Bounding H² instead of H: eight Majorana fermions with six couplings

The γᵢ are Hermitian, with γᵢγⱼ + γⱼγᵢ = 2δᵢⱼ, and act on 16 states, of both fermion parities. A string is a Hermitian product such as iγ₁γ₂, and squares to 1. Enclose the lowest eigenvalue E₀ of
  (a) H = 2iγ₁γ₅ − 2iγ₁γ₆ + γ₁γ₃γ₅γ₆ − γ₁γ₃γ₆γ₇ + γ₁γ₄γ₆γ₈ + γ₂γ₅γ₆γ₈
  (b) H = iγ₁γ₅ + 3iγ₁γ₆ + 2γ₁γ₃γ₅γ₆ − 3γ₁γ₃γ₆γ₇ − 3γ₁γ₄γ₆γ₈ + 2γ₂γ₅γ₆γ₈
  (c) H = −iγ₁γ₅ − iγ₁γ₆ − γ₁γ₃γ₅γ₆ − 2γ₁γ₃γ₆γ₇ − 2γ₁γ₄γ₆γ₈ − γ₂γ₅γ₆γ₈

Bounds are rounded outwards (lower ones down, upper ones up). Percentages come from the rounded numbers as printed.

(a) A sum Σ aP of mutually anticommuting strings squares to Σ a², so it is at least −√(Σ a²). Splitting the terms into such groups,
  2iγ₁γ₅ − 2iγ₁γ₆ + γ₂γ₅γ₆γ₈ ≥ −√(4 + 4 + 1) = −3
  γ₁γ₃γ₅γ₆ − γ₁γ₃γ₆γ₇ ≥ −√(1 + 1) = −√2
  γ₁γ₄γ₆γ₈ ≥ −1
and E₀ ≥ −4 − √2 ≥ −5.4143.

In H², only commuting pairs leave cross terms:
  2(2iγ₁γ₅)(γ₁γ₃γ₅γ₆) = 4iγ₃γ₆
  2(−2iγ₁γ₆)(γ₁γ₃γ₅γ₆) = 4iγ₃γ₅
  2(−2iγ₁γ₆)(−γ₁γ₃γ₆γ₇) = 4iγ₃γ₇
  2(−2iγ₁γ₆)(γ₁γ₄γ₆γ₈) = −4iγ₄γ₈
  2(γ₁γ₃γ₅γ₆)(γ₁γ₄γ₆γ₈) = −2γ₃γ₄γ₅γ₈
  2(γ₁γ₃γ₅γ₆)(γ₂γ₅γ₆γ₈) = 2γ₁γ₂γ₃γ₈
  2(−γ₁γ₃γ₆γ₇)(γ₁γ₄γ₆γ₈) = −2γ₃γ₄γ₇γ₈
  2(γ₁γ₄γ₆γ₈)(γ₂γ₅γ₆γ₈) = 2γ₁γ₂γ₄γ₅
So H² = 12 + 4iγ₃γ₆ + 4iγ₃γ₅ + 4iγ₃γ₇ − 4iγ₄γ₈ − 2γ₃γ₄γ₅γ₈ + 2γ₁γ₂γ₃γ₈ − 2γ₃γ₄γ₇γ₈ + 2γ₁γ₂γ₄γ₅.

Grouping again,
  4iγ₃γ₅ + 4iγ₃γ₆ + 4iγ₃γ₇ + 2γ₁γ₂γ₃γ₈ ≤ √(16 + 16 + 16 + 4) = 2√13
  2γ₁γ₂γ₄γ₅ − 4iγ₄γ₈ ≤ √(4 + 16) = 2√5
  −2γ₃γ₄γ₅γ₈ − 2γ₃γ₄γ₇γ₈ ≤ √(4 + 4) = 2√2
Thus H² ≤ 12 + 2√2 + 2√5 + 2√13 and E₀ ≥ −5.149.

For an upper bound, start from the uniform mixture with iγ₃γ₅ = iγ₁γ₆ = 1, iγ₄γ₈ = −1. With c = cos θ and s = sin θ, U = exp(iθG/2) has U†PU = cP + i·sPG if P anticommutes with G. Apply U in turn for
  G = iγ₅γ₆, c₁ = 4/5, s₁ = 3/5
  G = iγ₅γ₇, c₂ = 12/13, s₂ = 5/13
  G = γ₁γ₂γ₅γ₈, c₃ = 12/13, s₃ = 5/13
Only products of the fixed strings have nonzero means in the starting state, so ⟨iγ₁γ₅⟩ = −s₁c₂ = −36/65, ⟨iγ₁γ₆⟩ = c₁c₃ = 48/65, ⟨γ₁γ₃γ₅γ₆⟩ = −c₂ = −12/13, ⟨γ₁γ₃γ₆γ₇⟩ = s₂c₃ = 60/169, ⟨γ₁γ₄γ₆γ₈⟩ = −c₁ = −4/5, ⟨γ₂γ₅γ₆γ₈⟩ = −c₁s₃ = −4/13. This gives ⟨H⟩ = 2·(−36/65) − 2·(48/65) − 12/13 − 60/169 − 4/5 − 4/13 = −840/169 ≤ −4.9704.

Hence −5.149 ≤ E₀ ≤ −4.9704, a gap of 3.6% of the trial energy's depth below the spectrum's mean (at 0). Numerically (uncertified) E₀ ≈ −5.1071, so the upper bound has 77% of the slack.

(b) Grouping the terms,
  iγ₁γ₅ + 3iγ₁γ₆ + 2γ₂γ₅γ₆γ₈ ≥ −√(1 + 9 + 4) = −√14
  2γ₁γ₃γ₅γ₆ − 3γ₁γ₃γ₆γ₇ ≥ −√(4 + 9) = −√13
  −3γ₁γ₄γ₆γ₈ ≥ −3
and E₀ ≥ −3 − √13 − √14 ≥ −10.3473.

The cross terms are
  2(iγ₁γ₅)(2γ₁γ₃γ₅γ₆) = 4iγ₃γ₆
  2(3iγ₁γ₆)(2γ₁γ₃γ₅γ₆) = −12iγ₃γ₅
  2(3iγ₁γ₆)(−3γ₁γ₃γ₆γ₇) = −18iγ₃γ₇
  2(3iγ₁γ₆)(−3γ₁γ₄γ₆γ₈) = −18iγ₄γ₈
  2(2γ₁γ₃γ₅γ₆)(−3γ₁γ₄γ₆γ₈) = 12γ₃γ₄γ₅γ₈
  2(2γ₁γ₃γ₅γ₆)(2γ₂γ₅γ₆γ₈) = 8γ₁γ₂γ₃γ₈
  2(−3γ₁γ₃γ₆γ₇)(−3γ₁γ₄γ₆γ₈) = 18γ₃γ₄γ₇γ₈
  2(−3γ₁γ₄γ₆γ₈)(2γ₂γ₅γ₆γ₈) = −12γ₁γ₂γ₄γ₅
So H² = 36 + 4iγ₃γ₆ − 12iγ₃γ₅ − 18iγ₃γ₇ − 18iγ₄γ₈ + 12γ₃γ₄γ₅γ₈ + 8γ₁γ₂γ₃γ₈ + 18γ₃γ₄γ₇γ₈ − 12γ₁γ₂γ₄γ₅.

Grouping again,
  −12iγ₃γ₅ − 12γ₁γ₂γ₄γ₅ + 18γ₃γ₄γ₇γ₈ ≤ √(144 + 144 + 324) = 6√17
  4iγ₃γ₆ − 18iγ₃γ₇ + 12γ₃γ₄γ₅γ₈ ≤ √(16 + 324 + 144) = 22
  8γ₁γ₂γ₃γ₈ − 18iγ₄γ₈ ≤ √(64 + 324) = 2√97
Thus H² ≤ 58 + 6√17 + 2√97 and E₀ ≥ −10.1211.

For an upper bound, start from the uniform mixture with iγ₁γ₆ = iγ₃γ₇ = iγ₄γ₈ = −1. Apply U in turn for
  G = iγ₅γ₇, c₁ = 4/5, s₁ = −3/5
  G = γ₁γ₂γ₅γ₈, c₂ = 12/13, s₂ = −5/13
Then ⟨iγ₁γ₅⟩ = 0, ⟨iγ₁γ₆⟩ = −c₂ = −12/13, ⟨γ₁γ₃γ₅γ₆⟩ = s₁ = −3/5, ⟨γ₁γ₃γ₆γ₇⟩ = c₁c₂ = 48/65, ⟨γ₁γ₄γ₆γ₈⟩ = 1, ⟨γ₂γ₅γ₆γ₈⟩ = s₂ = −5/13. This gives ⟨H⟩ = 3·(−12/13) + 2·(−3/5) − 3·(48/65) − 3 + 2·(−5/13) = −647/65 ≤ −9.9538.

Hence −10.1211 ≤ E₀ ≤ −9.9538, a gap of 1.7% of the trial energy's depth below the spectrum's mean (at 0). Numerically E₀ ≈ −10.0636, so the upper bound has 66% of the slack.

(c) Grouping the terms,
  −iγ₁γ₅ − 2γ₁γ₄γ₆γ₈ ≥ −√(1 + 4) = −√5
  −iγ₁γ₆ − γ₂γ₅γ₆γ₈ ≥ −√(1 + 1) = −√2
  −γ₁γ₃γ₅γ₆ − 2γ₁γ₃γ₆γ₇ ≥ −√(1 + 4) = −√5
and E₀ ≥ −√2 − 2√5 ≥ −5.8864.

The cross terms are
  2(−iγ₁γ₅)(−γ₁γ₃γ₅γ₆) = 2iγ₃γ₆
  2(−iγ₁γ₆)(−γ₁γ₃γ₅γ₆) = −2iγ₃γ₅
  2(−iγ₁γ₆)(−2γ₁γ₃γ₆γ₇) = 4iγ₃γ₇
  2(−iγ₁γ₆)(−2γ₁γ₄γ₆γ₈) = 4iγ₄γ₈
  2(−γ₁γ₃γ₅γ₆)(−2γ₁γ₄γ₆γ₈) = −4γ₃γ₄γ₅γ₈
  2(−γ₁γ₃γ₅γ₆)(−γ₂γ₅γ₆γ₈) = 2γ₁γ₂γ₃γ₈
  2(−2γ₁γ₃γ₆γ₇)(−2γ₁γ₄γ₆γ₈) = 8γ₃γ₄γ₇γ₈
  2(−2γ₁γ₄γ₆γ₈)(−γ₂γ₅γ₆γ₈) = 4γ₁γ₂γ₄γ₅
So H² = 12 + 2iγ₃γ₆ − 2iγ₃γ₅ + 4iγ₃γ₇ + 4iγ₄γ₈ − 4γ₃γ₄γ₅γ₈ + 2γ₁γ₂γ₃γ₈ + 8γ₃γ₄γ₇γ₈ + 4γ₁γ₂γ₄γ₅.

Grouping again,
  −2iγ₃γ₅ + 4γ₁γ₂γ₄γ₅ + 8γ₃γ₄γ₇γ₈ ≤ √(4 + 16 + 64) = 2√21
  2iγ₃γ₆ + 4iγ₃γ₇ − 4γ₃γ₄γ₅γ₈ ≤ √(4 + 16 + 16) = 6
  2γ₁γ₂γ₃γ₈ + 4iγ₄γ₈ ≤ √(4 + 16) = 2√5
Thus H² ≤ 18 + 2√5 + 2√21 and E₀ ≥ −5.6248.

For an upper bound, start from the uniform mixture with iγ₁γ₆ = iγ₃γ₇ = iγ₄γ₈ = 1. Apply U in turn for
  G = iγ₅γ₇, c₁ = 15/17, s₁ = 8/17
  G = γ₁γ₂γ₅γ₈, c₂ = 12/13, s₂ = −5/13
  G = γ₄γ₅γ₆γ₈, c₃ = 40/41, s₃ = 9/41
Then ⟨iγ₁γ₅⟩ = s₃ = 9/41, ⟨iγ₁γ₆⟩ = c₂c₃ = 480/533, ⟨γ₁γ₃γ₅γ₆⟩ = s₁ = 8/17, ⟨γ₁γ₃γ₆γ₇⟩ = c₁c₂c₃ = 7200/9061, ⟨γ₁γ₄γ₆γ₈⟩ = c₃ = 40/41, ⟨γ₂γ₅γ₆γ₈⟩ = −s₂c₃ = 200/533. This gives ⟨H⟩ = −9/41 − 480/533 − 8/17 − 2·(7200/9061) − 2·(40/41) − 200/533 ≤ −5.5063.

Hence −5.6248 ≤ E₀ ≤ −5.5063, a gap of 2.2% of the trial energy's depth below the spectrum's mean (at 0). Numerically E₀ ≈ −5.5543, so the lower bound has 59% of the slack.